Ising complete graph of six spins with a uniform cavity mode

With Pauli matrices X, Y, Z, and no cut-off on the quanta, whose energy is the unit,
H = h + a†a + gV(a + a†), g = 0.3,
h = X₁ + X₂ + X₃ + X₄ + X₅ + X₆ − 0.5(Z₁Z₂ + Z₁Z₃ + Z₁Z₄ + Z₁Z₅ + Z₁Z₆ + Z₂Z₃ + Z₂Z₄ + Z₂Z₅ + Z₂Z₆ + Z₃Z₄ + Z₃Z₅ + Z₃Z₆ + Z₄Z₅ + Z₄Z₆ + Z₅Z₆),
V = Z₁ + Z₂ + Z₃ + Z₄ + Z₅ + Z₆.
Enclose the lowest energy E.

Bounds are rounded outwards (lower ones down, upper ones up). Gaps come from the printed numbers.

h has the lowest level −8.750. With |A|² = A†A, dropping |a + gV|² leaves h − 0.09V² ≥ −11.637, where
V² = 6 + 2(Z₁Z₂ + Z₁Z₃ + Z₁Z₄ + Z₁Z₅ + Z₁Z₆ + Z₂Z₃ + Z₂Z₄ + Z₂Z₅ + Z₂Z₆ + Z₃Z₄ + Z₃Z₅ + Z₃Z₆ + Z₄Z₅ + Z₄Z₆ + Z₅Z₆).
The bound ignores the commutators
C = [h, V] = −2i(Y₁ + Y₂ + Y₃ + Y₄ + Y₅ + Y₆),
D = [V, C] = −4(X₁ + X₂ + X₃ + X₄ + X₅ + X₆),
C†C = 24 + 8(Y₁Y₂ + Y₁Y₃ + Y₁Y₄ + Y₁Y₅ + Y₁Y₆ + Y₂Y₃ + Y₂Y₄ + Y₂Y₅ + Y₂Y₆ + Y₃Y₄ + Y₃Y₅ + Y₃Y₆ + Y₄Y₅ + Y₄Y₆ + Y₅Y₆).

Eigenstates have ⟨[H, Va]⟩ = ⟨(C − V)a − gV²⟩ = 0. Adding cg times this and its adjoint turns the square into |a + g(1 − c)V − gcC|², and leaves h − g²[(1 + c²)V² − c(1 − c)D + c²C†C]. Its lowest level, a lower bound on E for any c, is at least −11.626 at c = 0.02, −11.622 at 0.03, −11.618 at 0.05, −11.628 at 0.1 and −11.667 at 0.15 (near the best of eleven values tried, 10 ms in all). For c = 0.05 the operator is
h − 0.090225V² + 0.004275D − 0.000225C†C = −0.54675 + 0.9829(X₁ + X₂ + X₃ + X₄ + X₅ + X₆) − 0.0018(Y₁Y₂ + Y₁Y₃ + Y₁Y₄ + Y₁Y₅ + Y₁Y₆ + Y₂Y₃ + Y₂Y₄ + Y₂Y₅ + Y₂Y₆ + Y₃Y₄ + Y₃Y₅ + Y₃Y₆ + Y₄Y₅ + Y₄Y₆ + Y₅Y₆) − 0.68045(Z₁Z₂ + Z₁Z₃ + Z₁Z₄ + Z₁Z₅ + Z₁Z₆ + Z₂Z₃ + Z₂Z₄ + Z₂Z₅ + Z₂Z₆ + Z₃Z₄ + Z₃Z₅ + Z₃Z₆ + Z₄Z₅ + Z₄Z₆ + Z₅Z₆).

The adiabatic bound works with the coordinate q = (a + a†)/2 instead. The zero-point energy of an oscillator of frequency κ gives a†a ≥ (1 − κ²)q² − (1 − κ)/2, and what is left can be minimized at each q. The lowest level of h + 0.6qV is concave in q, so it lies above its chords, and its slope is at most 3.6 in size. At q = 0, ±0.4, …, ±2.4 it is at least −8.75, −10.04, −11.387, −12.75, −14.125, −15.508, −16.898. With κ = 0.1 the worst piece is −8.593 − 3.4575q + 0.99q² − 0.45, at q ≈ 1.746, so E ≥ −12.062. A finer and wider grid gives −12.061 at κ = 0.1, and a coherent state at q = 1.7 gives E ≤ −11.579.

Ritz gives −9.956 with 1 quantum, −10.618 with 2, −11.266 with 4, −11.570 with 8 and −11.5858208 with 16. From below, E ≥ x if every 64×64 pivot Fₙ = h + n − x − (n + 1)g²VFₙ₊₁⁻¹V is positive, where a completed square shows Fₙ ≥ n/2 for large n. With that and Ritz at 31 quanta, E is in [−11.5858212, −11.5858211] (90 ms). Relative to the shift from h's level (≈ 2.84) the gaps are 1.8% (square), 1.1% (commutator) and 17% (adiabatic).

uncertified means | h | V² | D | C†C
lowest level at c = 0 | −8.65 | 33.23 | 7.35 | 20.98
at c = 0.05 | −8.64 | 33.34 | 7.20 | 21.20
Ritz state, with ⟨a†a⟩ ≈ 3.0 | −8.60 | 33.60 | 6.79 | 23.16

As g varies, with the lower bounds on the left:
g | square | commutator (c) | adiabatic (κ) | E | coherent state
0.075 | −8.922 | −8.919 (0.1) | −9.181 (0.6) | [−8.910, −8.909] | −8.884
0.15 | −9.447 | −9.439 (0.1) | −9.821 (0.3) | [−9.413, −9.412] | −9.400
0.225 | −10.345 | −10.331 (0.05) | −10.755 (0.15) | [−10.299, −10.298] | −10.291
0.3 | −11.637 | −11.618 (0.05) | −12.061 (0.1) | [−11.586, −11.585] | −11.579
0.45 | −15.458 | −15.436 (0.05) | −15.892 (0.05) | [−15.404, −15.403] | −15.397
0.6 | −20.954 | −20.932 (0.03) | −21.401 (0) | [−20.904, −20.903] | −20.896